Lower bounds from spin-reflection positivity for a 2×4 ladder in the Hubbard model

The eight sites have one orbital each, and the 10 bonds are 1–2–3–4, 5–6–7–8, 1–5, 2–6, 3–7 and 4–8. The Hamiltonian is H = −t Σ hᵢⱼ + U Σ nᵢ↑nᵢ↓, where hᵢⱼ = Σσ (c†ᵢσ cⱼσ + h.c.) hops along a bond. Here t = 1 and U = 8, so energies are in units of t.

E(M) is the lowest energy of this finite lattice model with eight electrons and Sᶻ = M, that is, with total spin at least M. We certify these energies and the spin gap.

Bounds are rounded outwards (lower ones down, upper ones up), unless marked ≈. Differences and percentages come from the printed numbers, and errors marked < are rounded up.

Sites 1, 3, 6 and 8 form one sublattice, against four in the other, and we start from half the difference, M = 0. Exchange particles and holes for the down spins, with a sign on one sublattice. A state becomes a 70×70 matrix W, indexed by the occupations a of four up electrons and b of four down holes. H acts as L(W) = TW + WT + D∘W, where T is the spinless hopping, ∘ multiplies entries, and D(a, b) = 32 − 8a·b. The cross term is minus a Gram matrix.

Replacing a Hermitian W by |W| can't raise that term and changes no other, so some lowest state has W₀ ⪰ 0 (Lieb). If W ≻ 0 and L(W) ⪰ eW, then E(0) tr(W₀W) = tr(W₀L(W)) ≥ e tr(W₀W). This matrix form of Barta's bound needs only 70×70 factorizations for 4,900 amplitudes. The one-electron levels are ±2.618, ±1.618, ±0.618 and ±0.382. W = 1 has L(W) = 2T, so the lowest four give e ≈ 2×(−5.236) = −10.472. The best determinant found gives −2.39634 and a converged Lanczos vector −3.02592. Errors below are measured from the latter, as shares of the correlation energy between the two, 0.62958.

The matrix exp(−βT) is a projected spin-density-wave state, and multiplying its entries by exp(−gD), a Gutzwiller factor, keeps it positive. With tr W² = 1 and δ = 10⁻⁷ added to the diagonal, the largest e and the Rayleigh quotient bracket E(0) (a dash is below −100):

β | g = 0 | g = 0.05 | g = 0.1 | g = 0.2 | g = 0.3
0.1 | [−6.9, −1.7] | [−8.0, −1.3] | [−8.7, −0.9] | [−9.7, −0.4] | [−10.1, −0.2]
0.2 | [−4.3, −2.58] | [−5.9, −2.17] | [−7.2, −1.6] | [−8.9, −0.8] | [−9.8, −0.3]
0.3 | [−11.5, −2.59] | [−4.3, −2.62] | [−5.9, −2.17] | [−8.2, −1.1] | [−9.4, −0.5]
0.5 | [−47, −1.4] | [−9.2, −2.66] | [−4.02, −2.72] | [−6.9, −1.7] | [−8.7, −0.8]
1 | [–, 1.8] | [−26, −1.3] | [−7.5, −2.65] | [−5.8, −2.32] | [−7.7, −1.2]
2 | [–, 4.3] | [−41, 0.6] | [−16, −1.6] | [−7.7, −2.40] | [−8.4, −1.4]

The best lower bound here, at β = 0.5 and g = 0.1, errs by 158%, and the best upper bound, at the same point, by 49%. Lanczos vectors grown from W = 1 needn't be positive, so δ is tuned for their lower bounds.

steps | least eigenvalue of W | δ | E(0) ≥ | error | E(0) ≤ | error
4 | 0.02 | 0.03 | −4.47 | 229% | −2.730 | 47%
8 | −0.02 | 0.03 | −4.76 | 275% | −2.967 | 9.4%
12 | 0.004 | 0.01 | −3.51 | 77% | −3.0193 | 1.1%
16 | 0.006 | 0.001 | −3.32 | 47% | −3.02526 | 0.10%
24 | 0.003 | 3×10⁻⁴ | −3.054 | 4.5% | −3.02592 | <0.002%
32 | 0.003 | 3×10⁻⁵ | −3.0277 | 0.28% | −3.02592 | <0.002%

After 78 Lanczos steps, W's eigenvalues begin 0.495, 0.461, 0.262, 0.259 and 0.201. With δ = 10⁻⁷ it proves −3.02594 ≤ E(0) ≤ −3.02592, in 0.04 s. Other sectors go the same way.

M | size of W | free electrons | E(M) ≥ | E(M) ≤ | E(M) − E(M − 1)
0 | 70 | −10.472 | −3.0260 | −3.0259 | –
1 | 56 | −9.708 | −2.7743 | −2.7742 | [0.2516, 0.2518]
2 | 28 | −8.472 | −2.2559 | −2.2557 | [0.5183, 0.5186]
3 | 8 | −5.236 | −1.3568 | −1.3567 | [0.8989, 0.8992]
4 | 1 | 0.000 | 0.0000 | 0.0000 | [1.3567, 1.3568]

So the ground state is a singlet, and the lowest state of higher spin is 0.2516 to 0.2518 above it, against 0.764 for free electrons.